Certifying the spin gap of a C₉H₉ radical with one square in the Pariser–Parr–Pople model

The molecule is C₉H₉, with the SMILES [CH2]C1=C(C=C)C(=C)C1=C. Its nine carbons, numbered in that order, have one π orbital each, and the nine bonds are 1–2–3–4–5, 6–7, 8–9, 2–8, 3–6 and 6–8. The Hamiltonian is H = −t Σ hᵢⱼ + U Σ nᵢ↑nᵢ↓ + Σ Vᵢⱼ(nᵢ − 1)(nⱼ − 1), where hᵢⱼ = Σσ (c†ᵢσ cⱼσ + h.c.) hops along a bond. Here t = 2.4 eV and U = 11.26 eV. The geometry is idealized as flat, with bonds of 1.4 Å, regular rings, radial bonds from the rings and 120° angles in the chains; 6–3–4–5 is trans. The last sum has each pair of atoms once. At r Å apart, Vᵢⱼ is Ohno's form U/√(1 + (Ur/14.4)²) rounded to 0.01 eV, which at the shortest distances gives 7.59 eV at 1.40 Å, 6.11 eV at 1.98 Å and 5.25 eV at 2.425 Å.

For nine π electrons in this finite lattice model, E(S) is the lowest energy with total spin S. Which spin lies lowest, and by how much?

Bounds are rounded outwards (lower ones down, upper ones up). Gaps and percentages come from the rounded numbers.

The Hückel levels are ±5.838, ±3.111, ±2.400, ±1.522 and 0 eV, so nine free electrons leave an open shell, with one in the orbital at 0 eV. That level is spanned by |1⟩ − |3⟩ + |5⟩ + |7⟩. Atoms 1, 3, 5, 7 and 8 form one sublattice, against four in the other, so Ovchinnikov's rule suggests S = 1/2. The table has the first four of the five possible spins.

S | multiplets | free electrons | E(S) ≤ (numerical eigenvector)
1/2 | 8,820 | −25.74 | −18.204
3/2 | 5,760 | −22.70 | −15.969
5/2 | 1,215 | −17.90 | −12.657
7/2 | 80 | −11.68 | −8.348

The trial states suggest Δ = E(3/2) − E(1/2) ≈ 2.235 eV, but a positive lower bound on Δ needs a lower bound on E(3/2) above −18.204 eV. We minimize ⟨H⟩ over moments for which ⟨A†B⟩ is a positive semidefinite matrix, and verify the dual solution in interval arithmetic. The sector enters as ⟨A†Z⟩ = 0 for Z = Σnᵢ − 9 and the total Sᶻ − S and S⁺, which annihilate a multiplet's top state. Moments are averaged over particle–hole conjugation. Rung 0 draws A and B from 1, cᵢσ, nᵢ, nᵢ↑nᵢ↓, cᵢ↑cᵢ↓ and the spins Sᵢ, and each later rung adds a family, all together with adjoints, spin-rotated images and i ↔ j.

rung | added | moments | seconds | E(1/2) ≥ | E(3/2) ≥ | Δ ≥ | Δ ≤
0 | – | 306 and 306 | 0.3 | −25.743 | −22.699 | −4.495 | 9.774
1 | nᵢ↓cᵢ↑ on the 9 atoms | 414 and 414 | 0.4 | −21.339 | −19.211 | −1.007 | 5.370
2 | c†c and cc on all 36 pairs (the D, Q and G conditions) | 2808 and 2808 | 51 | −18.414 | −16.133 | 2.071 | 2.445
3 | Sᶻᵢcⱼ↑ + S⁻ᵢcⱼ↓ on the 9 bonds | 3065 and 3065 | 56 | −18.407 | −16.132 | 2.072 | 2.438
4 | nᵢcⱼ↑ on the 9 bonds | 3530 and 3530 | 60 | −18.389 | −16.116 | 2.088 | 2.420
5 | c†ⱼ↓cᵢ↑cᵢ↓ on the 9 bonds | 4177 and 4177 | 91 | −18.376 | −16.110 | 2.094 | 2.407

Rung 2 is the first to prove Δ > 0, and the last bracket is 14% as wide as the expected gap. For the other spins, rung 1 without the condition on S⁺ gives E(S) ≥ −15.520 eV for all S ≥ 5/2. So the ground state is a doublet, as the sublattice count suggested, and these bounds put every other spin at least 2.094 eV higher. The differences of each rung's two lower bounds, 2.128, 2.281, 2.275, 2.273 and 2.266 eV from rung 1 on, are only estimates. At rung 1, a rotation-invariant mixture with only ⟨S²⟩ ≥ 15/4 has 225 moments and gives E(3/2) ≥ −21.577 eV, a loss of 2.366 eV. Keeping Sᶻ = 3/2 but dropping the condition on S⁺ gives −19.211 eV, with no loss at these digits.

Some uncertified moments at rung 5, beside the trial states', are:

moment | S = 1/2, optimum | S = 1/2, trial | S = 3/2, optimum | S = 3/2, trial
⟨Sᶻ₁⟩ | 0.158 | 0.160 | 0.244 | 0.247
⟨Sᶻ₂⟩ | −0.053 | −0.055 | −0.021 | −0.033
⟨Sᶻ₃⟩ | 0.183 | 0.194 | 0.214 | 0.228
⟨Sᶻ₄⟩ | −0.062 | −0.061 | −0.037 | −0.052
⟨Sᶻ₅⟩ | 0.183 | 0.175 | 0.260 | 0.256
⟨Sᶻ₆⟩ | −0.054 | −0.055 | −0.021 | −0.032
⟨Sᶻ₇⟩ | 0.156 | 0.157 | 0.246 | 0.249
⟨Sᶻ₈⟩ | 0.023 | 0.024 | 0.189 | 0.199
⟨h₁₂⟩ | 1.505 | 1.529 | 1.280 | 1.303
⟨h₂₃⟩ | 0.814 | 0.814 | 0.666 | 0.653
⟨h₂₈⟩ | 0.616 | 0.589 | 0.931 | 0.942
⟨h₃₄⟩ | 0.991 | 0.968 | 1.151 | 1.145
⟨h₃₆⟩ | 0.803 | 0.801 | 0.660 | 0.645
⟨h₄₅⟩ | 1.527 | 1.557 | 1.329 | 1.372
⟨h₆₇⟩ | 1.510 | 1.535 | 1.275 | 1.298
⟨h₆₈⟩ | 0.618 | 0.591 | 0.938 | 0.951
electrons per orbital at −2.400 | 1.903 | 1.908 | 1.835 | 1.845
electrons per orbital at −1.522 | 1.853 | 1.869 | 1.114 | 1.110
electrons per orbital at 0.000 | 1.000 | 1.000 | 1.000 | 1.000
electrons per orbital at 1.522 | 0.147 | 0.131 | 0.886 | 0.890
electrons per orbital at 2.400 | 0.097 | 0.092 | 0.165 | 0.155

For the plain Hubbard model on the same graph, in units of t, the first rungs give these lower bounds on Δ.

model | E(1/2) ≤ | E(3/2) ≤ | difference | rung 1 | rung 2
Hubbard, U = 1t | −8.735 | −7.724 | 1.011 | 0.859 | 0.994
Hubbard, U = 2t | −7.132 | −6.322 | 0.810 | 0.434 | 0.744
Hubbard, U = 4t | −4.930 | −4.392 | 0.538 | −0.106 | 0.345